Completing the square for H₇⁶⁺ as a centred trigonal prism

Nucleus 1 (charge 1) is at (0,0,0); nuclei 2–4 (charge 1) are at height z = 1.44, 0.72 from the z axis, at azimuths 0°, 120° and 240°; nuclei 5–7 (charge 1) are at height z = −1.44, 0.72 from the z axis, at azimuths 0°, 120° and 240°. They are held fixed. An electron in ℝ³, at distances r₁, …, r₇ from them, has H = −½Δ − 1/r₁ − … − 1/r₇ in atomic units. We bound its ground energy E from below by an inequality that holds point by point.

Bounds are rounded outwards (lower ones down, upper ones up). Gaps, and the percentages of them closed, come from the printed numbers.

For any real vector field F, ‖∇ψ + Fψ‖² ≥ 0 shows that E is at least the infimum of W = V + ½div F − ½|F|², V being H's potential. With unit vectors uᵢ pointing away from the nuclei, div uᵢ = 2/rᵢ. So F = u₁ + u₂ + u₃ + u₄ + u₅ + u₆ + u₇ cancels V exactly, but reaches |F| = 7 far away and proves only E ≥ −24.5.

The point group D₃h makes the sites within {2–7} equivalent. The distances are
site | to 1 | to 2 | to 3 | to 4 | to 5 | to 6 | to 7
1 | 0 | 1.61 | 1.61 | 1.61 | 1.61 | 1.61 | 1.61
2 | 1.61 | 0 | 1.25 | 1.25 | 2.88 | 3.14 | 3.14

Keep those cusps but let F = Σ fᵢuᵢ weaken with tᵢ = rᵢ/(rᵢ + 1.5). Then V + ½div F = Σ [(fᵢ − Zᵢ)/rᵢ + ½uᵢ·∇fᵢ], Zᵢ being the charges. Tuning the coefficients, and then searching among round ones nearby, gives
f₁ = 1 − 0.9t₁ + 0.2t₁² + 1.2t₁(t₂+t₃+t₄+t₅+t₆+t₇),
f₂ = 1 − 2.2t₂ − 2.8t₂² + 0.8t₂t₁ + 0.7t₂(t₃+t₄) − 0.4t₂t₅ + 0.7t₂(t₆+t₇),
and the others by symmetry. Far away every t is 1, so Σ fᵢ = 7.5 + 6×(−0.8) = 2.7 and W = −3.645. At some nearer points, in floating point, with W from the two rounded columns before it:
point | all tᵢ | all fᵢ | V + ½div F | ½F² | W
midway 2–3 | 0.50 0.29 0.29 0.42 0.66 0.66 0.67 | 2.39 0.57 0.57 0.20 −0.55 −0.55 −0.69 | −3.934 | 0.326 | −4.260
midway 1–2 | 0.35 0.35 0.44 0.44 0.59 0.61 0.61 | 1.99 0.42 0.11 0.11 −0.33 −0.47 −0.47 | −4.063 | 0.182 | −4.245
midway 2–5 | 0.32 0.49 0.56 0.56 0.49 0.56 0.56 | 1.98 0.05 −0.27 −0.27 0.05 −0.27 −0.27 | −3.413 | 0.951 | −4.364
midway 2–6 | 0.19 0.51 0.51 0.55 0.51 0.51 0.55 | 1.56 −0.13 −0.13 −0.29 −0.13 −0.13 −0.29 | −3.644 | 0.741 | −4.385
1.5 beyond 2, seen from the centroid | 0.67 0.50 0.60 0.60 0.74 0.75 0.75 | 3.69 0.27 −0.11 −0.11 −0.50 −0.66 −0.66 | −1.749 | 2.001 | −3.750
At a nucleus W stays finite, but can depend on the direction of approach: −4.12 at 1 and −4.03 ± 0.26 at 2. The lowest value that a search finds is −4.443, at the distances 1.4, 1.6, 0.85, 0.85, 3.0, 2.7, 2.7 from the nuclei. Points prove nothing between them, so interval arithmetic covers space, up to symmetry, with about 40000 boxes, and proves W ≥ −4.45 in all of them and beyond. Hence E ≥ −4.45.

W is concave in the coefficients, so tuning them is a convex problem. The proved floors below come from unrounded coefficients, tuned with a penalty on their size and a margin far away to spare boxes; the last column is the optimum without those, on sample points and uncertified. If ten million boxes give no proof, the penalty is raised, and the table counts only the last try. Gaps are measured from the top of −4.2835 ≤ E ≤ −4.2816, which 18 Sturmian shells give in 3.2 s.
terms in fᵢ | coefficients | E ≥ | gap/(−E) | boxes | time | optimum
tᵢ | 2 | −5.93 | 38% | 2000 | 0.6 s | −5.91
up to tᵢ² | 4 | −5.34 | 25% | 20000 | 0.6 s | −5.31
up to tᵢ⁴ | 8 | −4.71 | 10% | 60000 | 1.0 s | −4.68
up to tᵢ², tᵢtⱼ | 9 | −4.4 | 2.8% | 200000 | 3.5 s | −4.39
up to tᵢ³, tᵢtⱼ | 11 | −4.37 | 2.1% | 500000 | 8.5 s | −4.368
up to tᵢ⁴, tᵢtⱼ, tᵢ²tⱼ, tᵢtⱼ² | 23 | −4.321 | 0.92% | 4000000 | 37 s | −4.313

From the optimum −5.31, two more powers of tᵢ close 61% of the gap, and the products tᵢtⱼ instead close 89%. Leaving out one product and its symmetric partners lowers the optimum −4.39 to −4.45 for t₁t₂ (1.61 apart), but widens the fourth row's optimal gap by under a fifth for t₂t₃ (1.25 apart), t₂t₅ (2.88 apart) or t₂t₆ (3.14 apart).